Zero-point energy of HZnCl with the exact kinetic energy

In HZnCl, let ρ₁ and ρ₂ be the vectors from the central Zn to H and Cl, in units of 1.514 and 2.117 Å, and θ the angle between them. Put uᵢ = 1/|ρᵢ|, zᵢ = 1 − uᵢ and d = cos θ + 1. With the commonest isotopes and the centre of mass removed, in cm⁻¹,

H = −7.297∇₁² − 0.1076∇₂² − (0.3392∇₁ + 0.2426∇₂)² + V₁ + V₂ + (7.297u₁² + 0.1076u₂²)(1730d + 260d²) + W,
V₁ = 133000z₁² − 13000z₁³ + 10000z₁⁶,
V₂ = 262000z₂² − 314000z₂³ + 10000000z₂⁶,
W = −1900z₁z₂.

The potential was fitted to B3LYP/def2-TZVPP gradients near equilibrium, except for the sixth powers, which were added to keep each Vᵢ above most of its quadratic term. The rounded numbers define H. Bound the lowest of its levels E₀ ≤ E₁ ≤ … with zero angular momentum. All claims are about this model, not about experiment.

Bounds, including any figure marked "at least", are rounded outwards (lower ones down, upper ones up), and the coefficients of inequalities in the safe direction. Gaps and percentages come from the printed bounds.

Three steps lead to a solvable operator below H. The term with the sum of gradients is the central Zn atom's kinetic energy, which is nonnegative and is dropped. By Sturm's theorem V₁ ≥ 126000z₁² and V₂ ≥ 215000z₂². And completing squares, −1900z₁z₂ ≥ −290z₁² − 3120z₂².

At zero angular momentum ψ depends only on the lengths ρᵢ and on c = cos θ, and on ρ₁ρ₂ψ each −∇ᵢ² acts as −∂²/∂ρᵢ² + uᵢ²L², with L² = −∂_c(1 − c²)∂_c. What is left therefore separates, since both bonds see the same angular operator L² + 1730d + 260d². Its lowest levels λ are at least 58.46 and 175.98, as found in Legendre polynomials with the potential among high degrees replaced by its minimum.

Each bond is then a Kratzer problem k(−∂²/∂ρ² + λu²) + Dz², with levels D(1 − g/n²) for g = D/k and n = v + ½ + √(g + λ + ¼), v = 0, 1, …. For Zn–H, k = 7.297 and D = 126000 − 290 = 125710, so g ≈ 17227.6 and the lowest has n − √g ≈ 0.723460 and an energy of at least 1374.42. For Zn–Cl, k = 0.1076 and D = 215000 − 3120 = 211880, so g ≈ 1969140 and the lowest has n − √g ≈ 0.520919 and an energy of at least 157.22. Adding the two bonds' energies at the same λ, for quanta (v₁, v₂, angular), gives E₀ ≥ 1531.64 from (0, 0, 0), E₁ ≥ 1832.96 from (0, 1, 0), E₂ ≥ 2133.64 from (0, 2, 0) and E₃ ≥ 2380.69 from (0, 0, 1) (100 ms).

That bound on E₀ is 101.2 under the best upper bound below, or 6.2% of E₀. In the best trial state below (uncertified), the central atom's kinetic energy accounts for 53.1 of it, the lowered stretching curves for 43.8 and the cross terms for 2.4; the other 1.9 is gained by relaxing the state.

Now take ρ₁^134.5 exp(−134ρ₁) ρ₂^1255.9 exp(−1255ρ₂) (1 − cos θ)^58 times a polynomial in ρ₁, ρ₂ and cos θ. All integrals are rational multiples of its norm (2.7 s). The Ritz energy ε is an upper bound, and with E₁ ≥ 1832.96 and the variance σ², Temple's lower bound is ε − σ²/(1832.96 − ε), provided that the denominator is positive.

degree | functions | ε | σ² | Temple's bound | gap/E₀
0 | 1 | 1633.4 | 1201 | 1627.3 | 0.37%
2 | 10 | 1632.84 | 80.57 | 1632.42 | 0.026%
4 | 35 | 1632.7959 | 0.4568 | 1632.7935 | 0.00015%
6 | 84 | 1632.79573 | 0.001064 | 1632.79572 | 6.1×10⁻⁷%

So 1632.79572 ≤ E₀ ≤ 1632.79573 for HZnCl. The harmonic frequencies of this H are 1986.2, 445.4, 445.4 and 416.4, and half their sum, 1646.7, is too high by at least 13. The best state has ⟨z₁⟩ = 0.0112, ⟨z₂⟩ = 0.00159 and ⟨d⟩ = 0.017, uncertified.

Gaps and ratios use the printed bounds unless stated. Intermediate decimals and uncertified values are each rounded from full precision. The final lower bound is the row of degree 6.